Bounds on the spin states of ions of spin 1/2 and 1 joined by two ligands at 95°

The cluster has seven orbitals and 11 electrons, with model parameters in eV:
- ion A: orbital d₁ at ε = −2; U = 4
- ligands L and M: orbitals x and y at ε = −6; U = 3, J = 0.6
- ion B: orbitals d₁ and d₂ at ε = −4.4; U = 4, J = 0.8
Each atom has Σ εᵢnᵢ + U Σ nᵢ↑nᵢ↓, plus Kanamori's (U − 5J/2)nᵢnⱼ − 2J Sᵢ·Sⱼ + J(c†ᵢ↑c†ᵢ↓cⱼ↓cⱼ↑ + h.c.) for each pair of its orbitals. The hopping −t Σσ (c†ᵢσ cⱼσ + h.c.) has t = 0.88 for A(d₁)–L(x) and A(d₁)–M(x); t = −0.88 for B(d₁)–L(x) and B(d₁)–M(x); t = 0.81 for A(d₁)–L(y), B(d₁)–L(y), A(d₁)–M(y) and B(d₁)–M(y).

E(S) is this finite model's lowest energy with total spin S, measured from −33.2 eV, the rounded minimum without hopping. Which spin is lowest, and how much of the Hilbert space does a proof need?

Bounds are rounded outwards (lower ones down, upper ones up, after a tiny safety margin that can shift even round values). Differences and percentages come from the printed numbers.

Write n(s) for an atom with n electrons and spin s. The atomic multiplets used below are
- A: 0(0) at 0; 1(1/2) at −2; 2(0) at 0
- L and M: 2(1) at −10.8; 2(0) at −9.6 and −8.4; 3(1/2) at −12; 4(0) at −12
- B: 1(1/2) at −4.4; 2(1) at −7.2; 2(0) at −5.6; 3(1/2) at −5.2

Sort the states of spin S into classes by the multiplet on each atom, merging classes that differ by a symmetry of the bond pattern. If a state's parts have lengths xₖ, then ⟨H⟩ ≥ Σ fₖxₖ² − 2Σ τₖₗxₖxₗ, where fₖ is class k's atomic energy and τₖₗ, for l < k, is the norm of the hopping between two classes. So this comparison matrix's lowest eigenvalue bounds E(S) from below. H also conserves the parity of the electron count in each of {A(d₁), L(x), L(y), M(x), M(y), B(d₁)} and B(d₂), so each parity sector can have its own matrix, and E(S) is at least the least of their bounds. Numerically a lowest state lies in (even, odd) for S = 1/2 and 3/2. There the matrix has 11 classes for S = 1/2 and five classes for S = 3/2.

class | A L M B | f | τ to earlier rows, S = 1/2 | τ to earlier rows, S = 3/2 | x² at the bound, S = 3/2 | true weight
1 | 1(1/2) 4(0) 4(0) 2(1) | 0 | – | – | 0.522 | 0.582
2 | 1(1/2) 4(0) 4(0) 2(0) | 1.6 | – | no such state | – | –
3 | 1(1/2) 4(0) 3(1/2) 3(1/2) | 2 | 1.69 to 1, 1.69 to 2 | 1.69 to 1 | 0.198 | 0.184
4 | 2(0) 4(0) 3(1/2) 2(1) | 2 | 1.69 to 1 | 1.69 to 1 | 0.198 | 0.183
5 | 2(0) 4(0) 3(1/2) 2(0) | 3.6 | 1.69 to 2 | no such state | – | –
6 | 0(0) 4(0) 4(0) 3(1/2) | 4 | 2.39 to 3 | no such state | – | –
7 | 2(0) 3(1/2) 3(1/2) 3(1/2) | 4 | 1.69 to 3, 1.46 to 4, 1.46 to 5 | 1.69 to 3, 1.69 to 4 | 0.061 | 0.030
8 | 2(0) 4(0) 4(0) 1(1/2) | 4.8 | 2.07 to 4, 1.20 to 5 | no such state | – | –
9 | 2(0) 4(0) 2(1) 3(1/2) | 5.2 | 1.20 to 3, 0.598 to 4, 1.04 to 5 | 1.20 to 3, 1.20 to 4 | 0.021 | 0.021
10 | 2(0) 4(0) 2(0) 3(1/2) | 6.4 | 1.20 to 3, 1.04 to 4, 0.598 to 5 | no such state | – | –
11 | 2(0) 4(0) 2(0) 3(1/2) | 7.6 | 1.20 to 3, 1.04 to 4, 0.598 to 5 | no such state | – | –

With their entries unrounded, the matrices' lowest eigenvalues are at least −2.9326 and −2.0821. Next, keep all states below a cut in f. Alone they give an upper bound. Keeping their coupling to the rest, whose own block is replaced by floors from its comparison matrix, gives a lower bound. For S = 3/2 the cuts keep 1, 13, 29 and 35 of 35 states. The last row is a verified diagonalization, and the others took 0.2 s in all.

method | E(1/2) | E(3/2)
classes by charge alone | ≥ −3.4869 | ≥ −2.2690
classes by multiplet | ≥ −3.7013 | ≥ −2.2690
classes by multiplet and parity | ≥ −2.9326 | ≥ −2.0821
cut at 1 eV | [−2.933, 0.001] | [−2.083, 0.001]
cut at 3 eV | [−2.637, −1.592] | [−1.899, −1.592]
cut at 6 eV | [−1.8888, −1.7995] | [−1.8981, −1.8980]
cut at 10 eV | [−1.8888, −1.8887] | [−1.8981, −1.8980]
all states | [−1.88880, −1.88879] | [−1.89808, −1.89807]

For S = 3/2 the multiplet bound in the sector shown misses the last row's upper end by 0.18403 eV, or 9.7% of |E(3/2)|, which measures the gain from hopping. Making the true state's couplings between classes all negative changes nothing, so the slack comes from its parts not attaining the norms and floors. Finer classes needn't help: for S = 1/2, splitting the charge classes by multiplet lowers the bound. The ground state is a quartet, and the doublet is 9.27 to 9.29 meV higher. Given its upper bound, the rows down to the cut at 6 eV already exclude the other spin shown. Comparing the bounds by multiplet and parity with each other would wrongly favour S = 1/2.

With every hopping scaled, the bound by multiplet and parity and a numerical eigenvector give these brackets.

factor | E(1/2) | E(3/2) | width/|E(3/2)|
0.25 | [−0.187, −0.170] | [−0.1741, −0.1707] | 2.0%
0.5 | [−0.797, −0.610] | [−0.646, −0.612] | 5.6%
1.5 | [−6.026, −3.854] | [−3.779, −3.398] | 11%
2 | [−9.321, −6.220] | [−5.567, −4.981] | 12%